Rabi model with a Kerr term: which of two sectors lies lower

A doublet (σz = ±1, σ₊ = σ₋† = |↑⟩⟨↓|) couples to an untruncated oscillator a. In units of a's quantum,
H = a†a + 1.5σz + 0.05a†²a² + 1.5(a + a†)(σ₊ + σ₋).
E₁ is the lowest energy among the states that H connects to |0,↓⟩ (no quanta), and E₂ the same for |0,↑⟩. Enclose E₂ − E₁.

Bounds, which may include a small safety margin, are rounded outwards (lower ones down, upper ones up), and pivots are rounded down. Gaps come from the printed numbers.

First sector. aσ₊ annihilates |0,↓⟩, and a†σ₊ and a†σ₋ alternately generate |0,↓⟩, |1,↑⟩, |2,↓⟩, |3,↑⟩, |4,↓⟩, …. In this chain d(n) = ⟨n|H|n⟩ and β(n) = ⟨n−1|H|n⟩², counting sites from 0.
|2j,↓⟩: d(2j) = 2j − 1.5 + 0.05(2j)(2j−1) = 0.2j² + 1.9j − 1.5, β(2j) = 2.25(2j).
|2j+1,↑⟩: d(2j+1) = (2j+1) + 1.5 + 0.05(2j+1)(2j) = 0.2j² + 2.1j + 2.5, β(2j+1) = 2.25(2j+1).
Thus d = −1.5, 2.5, 0.6, 4.8, 3.1, 7.5, 6, 10.6, … and β = 0, 2.25, 4.5, 6.75, 9, 11.25, 13.5, 15.75, ….

Second sector. aσ₋ annihilates |0,↑⟩, and a†σ₋ and a†σ₊ alternately generate |0,↑⟩, |1,↓⟩, |2,↑⟩, |3,↓⟩, |4,↑⟩, ….
|2j,↑⟩: d(2j) = 2j + 1.5 + 0.05(2j)(2j−1) = 0.2j² + 1.9j + 1.5, β(2j) = 2.25(2j).
|2j+1,↓⟩: d(2j+1) = (2j+1) − 1.5 + 0.05(2j+1)(2j) = 0.2j² + 2.1j − 0.5, β(2j+1) = 2.25(2j+1).
Thus d = 1.5, −0.5, 3.6, 1.8, 6.1, 4.5, 9, 7.6, … and β = 0, 2.25, 4.5, 6.75, 9, 11.25, 13.5, 15.75, ….

In the first sector, ψ = (50, −32, 39, −20, 14, −6, 3, −1) has Σψ² = 5687 and Σdψ² = −3750 + 2560 + 912.6 + 1920 + 607.6 + 270 + 54 + 10.6 = 2584.8, and the links subtract 2(1600√2.25 + 1248√4.5 + 780√6.75 + 280√9 + 84√11.25 + 18√13.5 + 3√15.75) ≥ 16547.3, so ⟨H⟩ ≤ (2584.8 − 16547.3)/5687 ≤ −2.455. For any weight q > 0, a link can lower the energy by at most qψ(n)² + (β/q)ψ(n−1)², by a completed square. So H ≥ diag R, with R(n) = d(n) − q(n) − β(n+1)/q(n+1) and q(0) = 0. In the second sector, q(2j) = 1.5(2j) and q(2j+1) = 2j+1 give
R(2j) = 0.2j² + 1.9j + 1.5 − 1.5(2j) − 2.25 = 0.2j² − 1.1j − 0.75,
R(2j+1) = 0.2j² + 2.1j − 0.5 − (2j+1) − 1.5 = 0.2j² + 0.1j − 3.
Beyond site 7, R(n) ≥ R(8) = −1.95 ≥ x = −2.364, so there the pivots of H − x, eliminated inwards by p(n) = d(n) − x − β(n+1)/p(n+1), are at least q(n). From q(8) = 12, rounding down:
p(7): 9.964 − 18/12 → 8.464
p(6): 11.364 − 15.75/8.464 → 9.503
p(5): 6.864 − 13.5/9.503 → 5.443
p(4): 8.464 − 11.25/5.443 → 6.397
p(3): 4.164 − 9/6.397 → 2.757
p(2): 5.964 − 6.75/2.757 → 3.515
p(1): 1.864 − 4.5/3.515 → 0.583
p(0): 3.864 − 2.25/0.583 → 0.004
All are positive, so E₂ ≥ −2.364 > −2.455 ≥ E₁.

Conversely, for E₂, ψ = (19, −50, 30, −28, 13, −8, 3, −1) has Σψ² = 4788 and Σdψ² = 541.5 − 1250 + 3240 + 1411.2 + 1030.9 + 288 + 81 + 7.6 = 5350.2, and the links subtract 2(950√2.25 + 1500√4.5 + 840√6.75 + 364√9 + 104√11.25 + 24√13.5 + 3√15.75) ≥ 16660.5, so ⟨H⟩ ≤ (5350.2 − 16660.5)/4788 ≤ −2.362. For E₁, q(2j) = 2j and q(2j+1) = 2j+1 give
R(2j) = 0.2j² + 1.9j − 1.5 − 2j − 2.25 = 0.2j² − 0.1j − 3.75,
R(2j+1) = 0.2j² + 2.1j + 2.5 − (2j+1) − 2.25 = 0.2j² + 0.1j − 0.75.
Beyond site 7, R(n) ≥ R(8) = −0.95 ≥ x = −2.457, and from q(8) = 8:
p(7): 13.057 − 18/8 → 10.807
p(6): 8.457 − 15.75/10.807 → 6.999
p(5): 9.957 − 13.5/6.999 → 8.028
p(4): 5.557 − 11.25/8.028 → 4.155
p(3): 7.257 − 9/4.155 → 5.09
p(2): 3.057 − 6.75/5.09 → 1.73
p(1): 4.957 − 4.5/1.73 → 2.355
p(0): 0.957 − 2.25/2.355 → 0.001
Hence 0.091 ≤ E₂ − E₁ ≤ −2.362 + 2.457 = 0.095.

With more digits, and the two gaps' sum relative to the splitting of about 0.0927:
last site kept | E₁ | E₂ | both gaps/splitting | decided | time
1 | [−3.65, −1.99] | [−2.70, −1.30] | 33 | no | 5 ms
2 | [−3.15, −2.22] | [−2.70, −1.95] | 18 | no | 7 ms
4 | [−2.500, −2.421] | [−2.371, −2.310] | 1.5 | yes | 8 ms
7 | [−2.45583, −2.45540] | [−2.36309, −2.36252] | 0.011 | yes | 6 ms
9 | [−2.4557151, −2.4557083] | [−2.3630359, −2.3630270] | 1.7e-4 | yes | 7 ms
So 0.092672 ≤ E₂ − E₁ ≤ 0.092689 from the last row, against 1 without the coupling. The last row's upper states have ⟨a†a⟩ ≈ 1.11 and ⟨σz⟩ ≈ −0.491, against ⟨a†a⟩ ≈ 1.62 and ⟨σz⟩ ≈ −0.392 (uncertified).

With the couplings scaled by λ:
λ | E₂ − E₁
0.25 | [0.900, 0.901]
0.5 | [0.646, 0.647]
0.75 | [0.329, 0.330]
1 | [0.0926, 0.0927]
1.25 | [0.0146, 0.0147]
1.5 | [0.00165, 0.00166]
2 | [0.00000687, 0.00000689]